How small can Pa⁴⁺ be?

The protactinium ion Pa⁴⁺ has 87 electrons and a fixed nucleus, with H = Σᵢ(−½∇ᵢ² − 91/rᵢ) + W (continuum, nonrelativistic, atomic units), where W sums 1/rᵢⱼ over 3741 pairs. What do bounds on energies prove about ⟨Σrᵢ⟩, ⟨Σrᵢ²⟩ and ⟨Σ1/rᵢ²⟩ in an exact ground state, of energy E?

Bounds are rounded outwards (lower ones down, upper ones up), as are the two percentages that pin ⟨Σ1/rᵢ²⟩. The gap and percentages come from the printed numbers.

The Hartree–Fock determinant [Rn] 5f ²F° gives E ≤ −25004. So for an observable A and any number t, a lower bound L on H + tA gives, in the ground state, t⟨A⟩ ≥ L − E ≥ L + 25004. Smearing the 87 electrons to Gaussians of width s lowers their repulsion, and their difference from a screening charge (charges q shaped like exp(−r²/a²)) has a positive Coulomb energy. Dropping that square gives Onsager's inequality W ≥ Σᵢu(rᵢ) − D, with u(r) = maxₛ[Σq erf(r/√(a² + s²))/r − 1/(√(2π)s)] and D = ΣΣqq′/√(π(a² + a′²)). That leaves independent electrons, whose lowest levels we add up. At t = 0, (q, a) = (3.9, 0.024), (15.2, 0.087), (37.9, 0.27), (28.9, 0.87) gives D ≤ 9535.45 (the unrounded sum of self-energies near 253, 1059, 2122, 383 and cross terms near 741, 615, 146, 2292, 567, 1357). At a few radii, with one term for each Gaussian and the smeared electron's self-energy last, adding the terms as rounded:

r | best s | u(r) | screened charge 91 − ru
0.01 | 0.012 | 157 + 194 + 158 + 37 − 33 = 513 | 85.9
0.03 | 0.017 | 111 + 186 + 157 + 37 − 23 = 468 | 77.0
0.1 | 0.036 | 39.0 + 131.8 + 150.2 + 37.3 − 11.1 = 347.2 | 56.3
0.3 | 0.084 | 13.0 + 50.6 + 109.5 + 35.9 − 4.7 = 204.3 | 29.7
1 | 0.30 | 3.90 + 15.20 + 37.88 + 25.31 − 1.33 = 80.96 | 10.0
3 | 1.2 | 1.30 + 5.06 + 12.63 + 9.59 − 0.33 = 28.25 | 6.3

Lower bounds on the filled levels of −½∇² − 91/r + u are 1s² −3641.68, 2s² −636.59, 2p⁶ −617.54, 3s² −162.88, 3p⁶ −153.16, 3d¹⁰ −134.56, 4s² −42.98, 4p⁶ −38.43, 4d¹⁰ −29.82, 4f¹⁴ −17.86, 5s² −11.11, 5p⁶ −9.30, 5d¹⁰ −6.10, 6s² −3.18, 6p⁶ −2.65, 5f −2.41, so E ≥ −15880.57 − 9535.45 ≥ −25417. That gap, 413 or 1.7% of the upper bound's size, gets divided by t, so t can't be small, while a large t distorts the atom.

The virial theorem puts the kinetic energy at T ≤ 25417. Hardy's inequality gives ⟨Σ1/rᵢ²⟩ ≤ 8T ≤ 203336. Filling oscillator shells, 2 × 1.5 + 6 × 2.5 + 12 × 3.5 + 20 × 4.5 + 30 × 5.5 + 17 × 6.5 = 425.5, gives ⟨Σrᵢ²⟩ ≥ 425.5²/2T ≥ 3.5. Filling hydrogenic ones gives ⟨Σ1/rᵢ⟩ ≤ 2√((2/2 + 8/8 + 18/18 + 32/32 + 27/50)T) ≤ 680, so ⟨Σrᵢ⟩ ≥ 87²/680 ≥ 11.1. Adding tA to the one-electron potential, and refitting the screening, gives, around the best t:

A | t | L | ⟨A⟩
Σ1/rᵢ² | −0.02 | −26383 | ≤ 68950
Σ1/rᵢ² | −0.05 | −28269 | ≤ 65300
Σ1/rᵢ² | −0.1 | −34443 | ≤ 94390
Σ1/rᵢ² | 0.03 | −24236 | ≥ 25600
Σ1/rᵢ² | 0.07 | −22991 | ≥ 28757
Σ1/rᵢ² | 0.15 | −21153 | ≥ 25673
Σrᵢ | 50 | −23725 | ≥ 25.5
Σrᵢ | 100 | −22270 | ≥ 27.3
Σrᵢ | 200 | −19648 | ≥ 26.7
Σrᵢ² | 50 | −24458 | ≥ 10.9
Σrᵢ² | 100 | −23772 | ≥ 12.3
Σrᵢ² | 200 | −22658 | ≥ 11.7

With the term 100r², (q, a) = (2.4, 0.018), (9.1, 0.06), (24.3, 0.16), (51.3, 0.41) gives D ≤ 11779.44 and, per electron, the lower bounds 1s² −3595.24, 2s² −594.32, 2p⁶ −574.93, 3s² −124.29, 3p⁶ −114.38, 3d¹⁰ −95.18, 4s² −4.16, 4p⁶ 0.41, 4d¹⁰ 8.99, 4f¹⁴ 20.50, 5s² 43.57, 5p⁶ 45.88, 5d¹⁰ 49.96, 5f⁹ 54.46, so H + tA ≥ −11992.16 − 11779.44 ≥ −23772. Hence ⟨Σrᵢ²⟩ ≥ (−23772 + 25004)/100 ≥ 12.3. Compared with t = 0, this filling has 8 more in 5f, with 2 fewer in 6s and 6 fewer in 6p.

With the term 100r, (q, a) = (2.6, 0.019), (9.7, 0.063), (27.3, 0.17), (47.6, 0.43) gives D ≤ 11832.14 and, per electron, the lower bounds 1s² −3591.19, 2s² −585.47, 2p⁶ −566.88, 3s² −109.21, 3p⁶ −99.78, 3d¹⁰ −81.72, 4s² 16.96, 4p⁶ 21.39, 4d¹⁰ 29.66, 4f¹⁴ 40.69, 5s² 64.86, 5p⁶ 67.07, 5d¹⁰ 71.02, 5f⁹ 75.63, so H + tA ≥ −10437.37 − 11832.14 ≥ −22270. Hence ⟨Σrᵢ⟩ ≥ (−22270 + 25004)/100 ≥ 27.3.

The term −0.05/r² lowers the effective l of s states to √(¼ − 0.1) − ½ = −0.11. Then (q, a) = (3.6, 0.02), (14.9, 0.081), (37.6, 0.26), (29.8, 0.84) gives D ≤ 9751.13 and, per electron, the lower bounds 1s² −4731.86, 2s² −744.65, 2p⁶ −641.66, 3s² −186.32, 3p⁶ −157.57, 3d¹⁰ −135.56, 4s² −48.93, 4p⁶ −39.27, 4d¹⁰ −29.75, 4f¹⁴ −17.44, 5s² −12.54, 5p⁶ −9.36, 5d¹⁰ −5.94, 6s² −3.45, 6p⁶ −2.65, 5f −2.25, so H + tA ≥ −18517.47 − 9751.13 ≥ −28269. Hence ⟨Σ1/rᵢ²⟩ ≤ (−28269 + 25004)/(−0.05) ≤ 65300.

For comparison, per electron in the determinant's (not canonical) orbitals:

subshell | ⟨1/r²⟩ | ⟨r⟩ | ⟨r²⟩
1s | 16394 | 0.0166 | 0.000369
2s | 1858 | 0.0695 | 0.00566
2p | 621 | 0.0587 | 0.00416
3s | 435 | 0.173 | 0.0341
3p | 146 | 0.164 | 0.0312
3d | 85.4 | 0.142 | 0.0236
4s | 118 | 0.370 | 0.154
4p | 39.2 | 0.370 | 0.155
4d | 22.0 | 0.367 | 0.154
4f | 13.4 | 0.355 | 0.147
5s | 29.7 | 0.768 | 0.658
5p | 9.66 | 0.802 | 0.720
5d | 4.74 | 0.897 | 0.910
5f | 1.80 | 1.25 | 1.83
6s | 5.92 | 1.68 | 3.13
6p | 1.84 | 1.84 | 3.77
sum over all 87 | 43898 | 45.8 | 50.8

So ⟨Σ1/rᵢ²⟩, of which 1s supplies 75%, is pinned between 65% and 149% of the determinant's value. The bound on ⟨Σrᵢ⟩ reaches 60% (from T alone, 24%), and that on ⟨Σrᵢ²⟩, of which 6p supplies 45%, reaches 24% (from T alone, 6.9%). Neither gets an upper bound, since for t < 0 the energy is unbounded below.